Zero-point energy of CdCl₂ with the exact kinetic energy

In CdCl₂, let ρ₁ and ρ₂ be the vectors from the central Cd to the two Cl atoms, in units of 2.283 Å, and θ the angle between them. Put uᵢ = 1/|ρᵢ|, zᵢ = 1 − uᵢ and d = cos θ + 1. With the commonest isotopes and the centre of mass removed, in cm⁻¹,

H = −0.09249(∇₁² + ∇₂²) − (0.1685∇₁ + 0.1685∇₂)² + V₁ + V₂ + 0.09249(u₁² + u₂²)(67000d − 12400d²) + W,
Vᵢ = 282000zᵢ² − 368000zᵢ³ + 10000000zᵢ⁶,
W = −3900z₁z₂.

The potential was fitted to B3LYP/def2-TZVPP gradients near equilibrium, except for the sixth powers, which were added to keep each Vᵢ above most of its quadratic term. The rounded numbers define H. Bound the lowest of its levels E₀ ≤ E₁ ≤ … with zero angular momentum and no exchange symmetry imposed. All claims are about this model, not about experiment.

Bounds, including any figure marked "at least", are rounded outwards (lower ones down, upper ones up), and the coefficients of inequalities in the safe direction. Gaps and percentages come from the printed bounds.

Three steps lead to a solvable operator below H. The term with the sum of gradients is the central Cd atom's kinetic energy, which is nonnegative and is dropped. By Sturm's theorem Vᵢ ≥ 224000zᵢ². And completing squares, −3900z₁z₂ ≥ −1950(z₁² + z₂²).

At zero angular momentum ψ depends only on the lengths ρᵢ and on c = cos θ, and on ρ₁ρ₂ψ each −∇ᵢ² acts as −∂²/∂ρᵢ² + uᵢ²L², with L² = −∂_c(1 − c²)∂_c. What is left therefore separates, since both bonds see the same angular operator L² + 67000d − 12400d². Its lowest levels λ are at least 365.37, 1095.38 and 1823.26, as found in Legendre polynomials with the potential among high degrees replaced by its minimum.

Each bond is then a Kratzer problem k(−∂²/∂ρ² + λu²) + Dz², with levels D(1 − g/n²) for g = D/k and n = v + ½ + √(g + λ + ¼), v = 0, 1, …. For Cd–Cl, k = 0.09249 and D = 224000 − 1950 = 222050, so g ≈ 2400800 and the lowest has n − √g ≈ 0.617979 and an energy of at least 177.01. Adding the two bonds' energies at the same λ, for quanta (v₁, v₂, angular), gives E₀ ≥ 354.02 from (0, 0, 0), E₁ ≥ 488.86 from (0, 0, 1), E₂ ≥ 623.2 from (0, 0, 2) and E₃ ≥ 640.02 from (0, 1, 0) (200 ms).

That bound on E₀ is 97.9 under the best upper bound below, or 22% of E₀. In the best trial state below (uncertified), the central atom's kinetic energy accounts for 55.3 of it, the lowered stretching curves for 37.1 and the cross terms for 1.4; the other 4.1 is gained by relaxing the state.

Now take ρ₁^1528.2 exp(−1527ρ₁) ρ₂^1528.2 exp(−1527ρ₂) (1 − cos θ)^288 times a polynomial in ρ₁, ρ₂ and cos θ. All integrals are rational multiples of its norm (3.0 s). The Ritz energy ε is an upper bound, and with E₁ ≥ 488.86 and the variance σ², Temple's lower bound is ε − σ²/(488.86 − ε), provided that the denominator is positive.

degree | functions | ε | σ² | Temple's bound | gap/E₀
0 | 1 | 454.4 | 1817 | 401.6 | 12%
2 | 10 | 452.0 | 78.44 | 449.8 | 0.49%
4 | 35 | 451.891 | 2.184 | 451.831 | 0.013%
6 | 84 | 451.88899 | 0.03504 | 451.88803 | 0.00021%
8 | 165 | 451.888968 | 0.0003749 | 451.888957 | 2.4×10⁻⁶%
10 | 286 | 451.888968 | 3.021×10⁻⁶ | 451.888967 | 2.2×10⁻⁷%

So 451.888967 ≤ E₀ ≤ 451.888968 for CdCl₂. The harmonic frequencies of this H are 411.760, 321.881, 86.025 and 86.025, and half their sum, 452.8455, is too high by at least 0.95. The best state has ⟨zᵢ⟩ = 0.00145 and ⟨d⟩ = 0.0035, uncertified.

Gaps and ratios use the printed bounds unless stated. Intermediate decimals and uncertified values are each rounded from full precision, but the half sum and the gain from relaxing use the printed ones. The final lower bound is the row of degree 10.